Building the Kantorovich potential of five electrons on 9 sites of a body-centred cubic lattice

A finite lattice model has five electrons, at most one per site. With coordinates in units of 1/√3, the sites are A (2,2,0), B (4,2,0), C (1,1,1), D (1,3,1), E (3,3,1), F (2,0,2), G (4,2,2), H (0,4,2), J (1,5,3). The softened Coulomb pair energy 120/√(r² + 2) is rounded to w = 69, 66, 56, 50, 49, 42, 41, 38, 36 at squared distances r² = 1, 4/3, 8/3, 11/3, 4, 19/3, 20/3, 8, 9. The mean occupations are ρ = A 0.7, B 0.5, C 0.6, D 0.8, E 0.8, F 0.4, G 0.5, H 0.4, J 0.3. A plan is a mixture of configurations (lists of occupied sites) with these means, and V is the least mean repulsion of any plan. No quantum state with these occupations has less.

The pair energies are
   B  C  D  E  F  G  H  J
A 66 69 69 69 56 56 49 42
B    50 50 69 49 66 38 36
C       66 56 69 50 50 41
D          66 50 50 69 56
E             50 69 50 49
F                56 41 36
G                   41 42
H                      69

Given any potential u on the sites, call a configuration's repulsion minus its sum of u its net energy. If c is the lowest of the 126 net energies, averaging gives V ≥ c + Σ u_i ρ_i. Start from the Hartree potential Σ_{j≠i} w_ij ρ_j, rounded: u = A 267, B 250, C 256, D 255, E 258, F 240, G 249, H 236, J 219. The lowest is ABFHJ, with c = 482 − 267 − 250 − 240 − 236 − 219 = −730, so V ≥ −730 + 1256.5 = 526.5.

If every lowest configuration has at most k electrons in a set S, but ρ(S) > k, raising u on S by δ gains δ(ρ(S) − k), until a fuller configuration ties. Each step scans many sets for an S with a large gain. It lists the configurations that are lowest, then one that ties with them soonest and its present net energy.
1. S = ACDE has ρ = 2.9 but gets 1 from ABFHJ. ABCGH has 2 there, at 535 − 267 − 250 − 256 − 249 − 236 = −723, so δ = 7. Now u = (274, 250, 263, 262, 265, 240, 249, 236, 219), c = −737, V ≥ 539.8.
2. S = ABCDEFG has ρ = 4.3 but gets at most 4 from ABCGH, ABCGJ, ABFHJ. BCDFG has 5 there, at 556 − 250 − 263 − 262 − 240 − 249 = −708, so δ = 29. Now u = (303, 279, 292, 291, 294, 269, 278, 236, 219), c = −853, V ≥ 548.5.
3. S = ADEH has ρ = 2.7 but gets at most 2 from ABCGH, ABCGJ, BCDFG. ABEFH has 3 there, at 537 − 303 − 279 − 294 − 269 − 236 = −844, so δ = 9. Now u = (312, 279, 292, 300, 303, 269, 278, 245, 219), c = −871, V ≥ 554.8.
4. S = DEHJ has ρ = 2.3 but gets at most 2 from ABCGH, ABEFH, ACEGH, ADEFG. BDEFH has 3 there, at 532 − 279 − 300 − 303 − 269 − 245 = −864, so δ = 7. Now u = (312, 279, 292, 307, 310, 269, 278, 252, 226), c = −885, V ≥ 556.9.
5. S = CDEJ has ρ = 2.5 but gets at most 2 from ABEFH, ACEGH, ADEFG, BDEFH. BCDEF has 3 there, at 575 − 279 − 292 − 307 − 310 − 269 = −882, so δ = 3. Now u = (312, 279, 295, 310, 313, 269, 278, 252, 229), c = −891, V ≥ 558.4.
6. S = ABCDGJ has ρ = 3.4 but gets at most 3 from ACEGH, ADEFG, BCDEF, BDEFH. ABDFJ has 4 there, at 510 − 312 − 279 − 310 − 269 − 229 = −889, so δ = 2. Now u = (314, 281, 297, 312, 313, 269, 280, 252, 231), c = −897, V ≥ 559.2.
7. S = BDEGHJ has ρ = 3.3 but gets 3 from ABDFJ, ACEGH, ADEFG, BCDEF. BCDEJ has 4 there, at 539 − 281 − 297 − 312 − 313 − 231 = −895, so δ = 2. Now u = (314, 283, 297, 314, 315, 269, 282, 254, 233), c = −903, V ≥ 559.8.
8. S = ACD has ρ = 2.1 but gets at most 2 from ABDFJ, ACEGH, ADEFG, BCDEF, BCDEJ, BDEFH, BDEFJ. ACDEG has 3 there, at 620 − 314 − 297 − 314 − 315 − 282 = −902, so δ = 1. Now u = (315, 283, 298, 315, 315, 269, 282, 254, 233), c = −905, V ≥ 559.9.
9. S = DH has ρ = 1.2 but gets 1 from ABDFJ, ACDEG, ACEGH, ADEFG, BCDEF, BCDEJ. BDEFH has 2 there, at 532 − 283 − 315 − 315 − 269 − 254 = −904, so δ = 1. Now u = (315, 283, 298, 316, 315, 269, 282, 255, 233), c = −906, V ≥ 560.1.

The lowest configurations can now be mixed into ρ, and such a plan attains the bound:
probability | configuration | repulsion | sum of u
0.3 | ACDEG | 69 + 69 + 69 + 56 + 66 + 56 + 50 + 66 + 50 + 69 = 620 | 1526
0.2 | ABDFJ | 66 + 69 + 56 + 42 + 50 + 49 + 36 + 50 + 56 + 36 = 510 | 1416
0.2 | ACEGH | 69 + 69 + 56 + 49 + 56 + 50 + 50 + 69 + 50 + 41 = 559 | 1465
0.2 | BDEFH | 50 + 69 + 49 + 38 + 66 + 50 + 69 + 50 + 50 + 41 = 532 | 1438
0.1 | BCDEJ | 50 + 50 + 69 + 36 + 66 + 56 + 41 + 66 + 56 + 49 = 539 | 1445
Hence V = 0.3·620 + 0.2·510 + 0.2·559 + 0.2·532 + 0.1·539 = 560.1, which is 68.46 below the mean field, Σ_{i<j} w_ij ρ_i ρ_j = 628.56. Relative to that 68.46, the gap was 49% initially, 17% after step 2, 2.5% after step 5, 0.44% after step 7 and 0.29% after step 8.

Since c doesn't depend on ρ, the same u is a tangent bound for every other density:
charge moved | tangent bound | exact | an optimal plan
0.1 from G to D | 560.1 + 0.1·34 = 563.5 | 564.2 | 0.3 ACDEG + 0.2 ABDFJ + 0.2 BCDEH + 0.1 ACEGH + 0.1 ADEFJ + 0.1 BDEFH
0.2 from G to H | 560.1 − 0.2·27 = 554.7 | 556.2 | 0.3 BCDEH + 0.2 ABDFJ + 0.2 ACEGH + 0.1 ACDEG + 0.1 ADEFH + 0.1 ADEFJ
0.4 from D to H | 560.1 − 0.4·61 = 535.7 | 538.7 | 0.5 ACEGH + 0.2 ABDFJ + 0.2 BDEFH + 0.1 BCEHJ
0.4 from H to B | 560.1 + 0.4·28 = 571.3 | 574.9 | 0.4 ABDEF + 0.2 BCDEG + 0.1 ABCDG + 0.1 ABCEJ + 0.1 ACEGJ + 0.1 BCDGJ